Necessary and sufficient conditions for the well e^(−r) + 4r e^(−4r) to bind

In the continuum in three dimensions, H = −∇² − g v(r) (ħ = 1, mass ½), with v(r) = e^(−r) + 4r e^(−4r). For angular momenta ℓ = 0, 1, 3, 4, 5, 6 and 10, bound the coupling at which the first bound state appears.

Bounds and their coefficients are rounded outwards (lower bounds down, sufficient couplings up). The table of lower bounds and the errors come from the printed numbers.

With t = ln r and λ = ℓ + ½, a sector binds exactly when some w(t), which stands for √r times the radial function, has ∫(w′² + λ²w²) dt < g∫q w² dt, where q = r²v. Hölder's inequality and the sharp Sobolev inequality on the line then require g^p I(p) ≥ C(2λ)^(2p−1), with I(p) = ∫q^p dt and C = p^p Γ(p)²/((p − 1)^(p−1) Γ(2p)) (Glaser–Martin–Grosse–Thirring). p = 1 is Bargmann's condition.

I(1) = ∫ [r e^(−r) + 4r²e^(−4r)] dr = 1 + 1/8 = 9/8 = 1.125, so g ≥ 16λ/9
I(5/4) = ∫ r^(3/2) (e^(−r) + 4r e^(−4r))^(5/4) dr ≈ 0.869558, so g ≥ 2.8835λ^(6/5)
I(3/2) = ∫ r²(e^(−r) + 4r e^(−4r))^(3/2) dr ≈ 0.686138, so g ≥ 3.2827λ^(4/3)
I(2) = ∫ [r³e^(−2r) + 8r⁴e^(−5r) + 16r⁵e^(−8r)] dr = 3/8 + 192/3125 + 15/2048 = 2840091/6400000 ≈ 0.443764, so g ≥ 3.4667λ^(3/2)
I(3) = ∫ [r⁵e^(−3r) + 12r⁶e^(−6r) + 48r⁷e^(−9r) + 64r⁸e^(−12r)] dr = 40/243 + 5/162 + 8960/1594323 + 35/69984 = 10284955/51018336 ≈ 0.201593, so g ≥ 3.2932λ^(5/3)
I(4) = ∫ [r⁷e^(−4r) + 16r⁸e^(−7r) + 96r⁹e^(−10r) + 256r¹⁰e^(−13r) + 256r¹¹e^(−16r)] dr ≈ 0.0969293, so g ≥ 3.0752λ^(7/4)
I(6) = ∫ [r¹¹e^(−6r) + 24r¹²e^(−9r) + 240r¹³e^(−12r) + 1280r¹⁴e^(−15r) + 3840r¹⁵e^(−18r) + 6144r¹⁶e^(−21r) + 4096r¹⁷e^(−24r)] dr ≈ 0.0243249, so g ≥ 2.7717λ^(11/6)
p → ∞ is Hardy's bound. q peaks at r ≈ 1.88, where dq/dr = −r(r − 2)e^(−r) − 4r²(4r − 3)e^(−4r) vanishes, and q ≤ 0.55373 gives g ≥ 1.8059λ².

The resulting lower bounds on g are:
ℓ | p = 1 | 5/4 | 3/2 | 2 | 3 | 4 | 6 | ∞
0 | 0.888 | 1.255 | 1.3027 | 1.225 | 1.03 | 0.914 | 0.777 | 0.451
1 | 2.66 | 4.69 | 5.63 | 6.36 | 6.472 | 6.25 | 5.82 | 4.06
3 | 6.22 | 12.9 | 17.4 | 22.6 | 26.5 | 27.54 | 27.55 | 22.1
4 | 8.00 | 17.5 | 24.3 | 33.0 | 40.3 | 42.75 | 43.681 | 36.5
5 | 9.77 | 22.3 | 31.8 | 44.7 | 56.4 | 60.7 | 63.10 | 54.6
6 | 11.5 | 27.2 | 39.8 | 57.4 | 74.5 | 81.3 | 85.72 | 76.2
10 | 18.6 | 48.4 | 75.4 | 117 | 165 | 188 | 206.5 | 199

Martin's s-wave condition is g² ∫v dr ∫r²v dr ≥ 1. Here ∫v dr = 1 + 1/4 = 5/4 = 1.25 and ∫r²v dr = 2 + 3/32 = 67/32 = 2.09375, so g ≥ 0.61.

Any trial w gives a sufficient coupling, the left side's integral over the right's. Calogero's has a kink at r = R, and the Sobolev optimizers are smooth.
ℓ = 0: √min(r/R, R/r) with R = 1.6 gives 1/0.65038, or 1.54. √sech(ln(r/1.5)) gives (3π/8)/0.898277, or 1.3116.
ℓ = 1: min(r/R, R/r)^(3/2) with R = 1.7 gives 3/0.32474, or 9.24. sech²(3 ln(r/1.6)/4) gives (24/5)/0.728689, or 6.588.
ℓ = 3: min(r/R, R/r)^(7/2) with R = 1.8 gives 7/0.15369, or 45.6. sech³(7 ln(r/1.7)/6) gives (64/5)/0.459127, or 27.88.
ℓ = 4: min(r/R, R/r)^(9/2) with R = 1.9 gives 9/0.12082, or 74.5. sech⁵(9 ln(r/1.7)/10) gives (1536/77)/0.455583, or 43.786.
ℓ = 5: min(r/R, R/r)^(11/2) with R = 1.9 gives 11/0.099437, or 110.7. sech⁵(11 ln(r/1.8)/10) gives (512/21)/0.383776, or 63.53.
ℓ = 6: min(r/R, R/r)^(13/2) with R = 1.9 gives 13/0.084431, or 154.0. sech⁸(13 ln(r/1.8)/16) gives (32768/935)/0.404358, or 86.671.
ℓ = 10: min(r/R, R/r)^(21/2) with R = 1.8 gives 21/0.052501, or 400. sech⁸(21 ln(r/1.8)/16) gives (688128/12155)/0.261110, or 216.9.

A validated node count gives the true thresholds, and relative errors are measured from the middle of its interval. The table has them for the better upper bound and for the best finite p above. Its last columns share out the latter's loss, unless that is negligible, between the two inequalities, in the true state (uncertified).
ℓ | between | upper bound's error | p | its error | Hölder's share | Sobolev's
0 | 1.31010 and 1.31011 | 0.11% | 3/2 | 0.57% | 86% | 14%
1 | 6.5434 and 6.5435 | 0.68% | 3 | 1.1% | 66% | 34%
3 | 27.739 and 27.740 | 0.51% | 6 | 0.68% | 57% | 43%
4 | 43.7426 and 43.7427 | 0.099% | 6 | 0.14% | 71% | 29%
5 | 63.355 and 63.356 | 0.28% | 6 | 0.40% | 58% | 42%
6 | 86.5789 and 86.5790 | 0.11% | 6 | 0.99% | 54% | 46%
10 | 215.59 and 215.60 | 0.61% | 6 | 4.2% | 52% | 48%